The 0–0 Franck–Condon factor for ²⁸Si³⁵Cl → ²⁸Si³⁵Cl⁺

In the photoionization of ²⁸Si³⁵Cl, each electronic state has a vibrational Hamiltonian H = −B d²/dρ² + V on ρ = r/rₑ > 0, where r is the bond length and z = 1 − 1/ρ. In cm⁻¹, for the reduced mass 15.542 u, without rotation or electron spin:

²⁸Si³⁵Cl (²Π): rₑ = 2.073 Å, B = 0.2524, V = 286300z² − 318000z³ − 109000z⁴ − 380000z⁵ + 7400000z⁶, fitted to CCSD(T)/def2-TZVPP energies from 1.85 to 2.45 Å.
²⁸Si³⁵Cl⁺ (¹Σ⁺): rₑ = 1.958 Å, B = 0.2829, V = 406100z² − 400000z³ − 320000z⁴ − 788000z⁵ + 15000000z⁶, fitted to CCSD(T)/def2-TZVPP energies from 1.76 to 2.28 Å.

Outside those ranges each V is only made to keep a single well. These rounded numbers define the problem. Use energy bounds to enclose q, the squared overlap in r of the two exact ground states. All claims are about this model, not about experiment.

Bounds, including any figure marked "at least", are rounded outwards (lower ones down, upper ones up), with Eckart's ε − L and α rounded up, and β − L down. Percentages, ratios and ⟨V⟩ (as ε less the kinetic energy) come from the printed numbers, but ε − L for several functions does not.

If a trial state has energy ε, and L ≤ E₀ and ε < β ≤ E₁, then Eckart's inequality limits its angle α from the ground state: sin²α ≤ (ε − L)/(β − L), in radians. A better L is Temple's, ε − σ²/(β − ε), where σ² is the energy variance. Kratzer's potential D(z − η)² supplies a first L, and β, through its levels D(1 − η)²(1 − g/n²), with g = D/B and n = v + ½ + √(g + ¼).

For ²⁸Si³⁵Cl, V ≥ 222900z² (g = 883120) gives L = 237.0, and V ≥ 224000(z − 0.0006)² − 1 gives β = 709.8. The state ρ^1063.84 exp(−1062ρ) has kinetic energy 0.2524·1062²/2126.68 = 133.856 and ⟨V⟩ ≈ 134.458, so ε ≤ 268.314. Then sin²α ≤ 31.4/472.8, and α ≤ 0.261. Its energy variance is 64.03, so Temple's bound is L = 268.168, which gives sin²α ≤ 0.146/441.6 and α ≤ 0.0182. On a grid, uncertified, α = 0.0050.

For ²⁸Si³⁵Cl⁺, V ≥ 329300z² (g = 1164000) gives L = 305.0, and V ≥ 329000z² gives β = 913.4. The state ρ^1196.74 exp(−1195ρ) has kinetic energy 0.2829·1195²/2392.48 = 168.858 and ⟨V⟩ ≈ 169.503, so ε ≤ 338.361. Then sin²α ≤ 33.4/608.4, and α ≤ 0.237. Its energy variance is 71.31, so Temple's bound is L = 338.236, which gives sin²α ≤ 0.125/575.1 and α ≤ 0.0148. On a grid, uncertified, α = 0.0042.

In r the trial states decay as exp(−512.30101r) and exp(−610.31665r), and peak at 2.0766 and 1.9609 Å. With I(n, k) = Γ(n)/kⁿ their overlap is

I(2261.58, 1122.61766)/√(I(2128.68, 1024.60202)·I(2394.48, 1220.6333)) ≈ 0.39536 ≈ cos 1.16433.

Angles between states obey the triangle inequality, so with Temple's bounds the exact states are 1.16433 ± 0.033 apart, and 0.133 ≤ q ≤ 0.182. The table's later rows mix in neighbouring powers of ρ, equally on both sides, and θ is the angle between the two trial states.

functions | L from | ε − L of ²⁸Si³⁵Cl | α of ²⁸Si³⁵Cl | ε − L of ²⁸Si³⁵Cl⁺ | α of ²⁸Si³⁵Cl⁺ | θ | q | width/0.156382 | time
1 | Kratzer | 31.4 | 0.261 | 33.4 | 0.237 | 1.1643 | [0.00, 0.62] | 396% | –
1 | Temple | 0.146 | 0.0182 | 0.125 | 0.0148 | 1.16433 | [0.133, 0.182] | 31% | 5 ms
3 | Temple | 0.145 | 0.0182 | 0.124 | 0.0147 | 1.16447 | [0.133, 0.181] | 31% | 10 ms
5 | Temple | 5.49×10⁻⁵ | 0.000353 | 2.90×10⁻⁵ | 0.000225 | 1.1642567 | [0.15594, 0.15679] | 0.54% | 20 ms
7 | Temple | 6.50×10⁻⁷ | 3.84×10⁻⁵ | 5.73×10⁻⁷ | 3.16×10⁻⁵ | 1.16424709 | [0.15632, 0.15643] | 0.070% | 20 ms
9 | Temple | 1.68×10⁻⁸ | 6.17×10⁻⁶ | 3.90×10⁻⁹ | 2.61×10⁻⁶ | 1.164246635 | [0.156368, 0.156382] | 0.0090% | 30 ms

Three functions gain almost nothing over one. From 1 to 9 functions the sum of Temple's two gaps shrinks 1.3×10⁷-fold, but that of the angles, which go as their square roots, only 3800-fold. In the last row ²⁸Si³⁵Cl contributes 70% of the total. Harmonic states exp(−a(r − rₑ)²/2), with a₁ = 247.838 and a₂ = 312.518 Å⁻² and centres 0.115 Å apart, would give q = [2√(a₁a₂)/(a₁ + a₂)]·exp(−0.115²a₁a₂/(a₁ + a₂)) ≈ 0.15966, too high by at least 0.0032. In the Franck–Condon approximation, at least 84.3% of the transitions leave ²⁸Si³⁵Cl⁺ vibrationally excited. The nine functions put the zero-point energies in [268.27381, 268.27382] and [338.32590, 338.32591], so it changes by an amount in [70.05208, 70.05210] cm⁻¹.

Gaps and ratios use the printed bounds unless stated. Intermediate decimals and uncertified values are each rounded from full precision.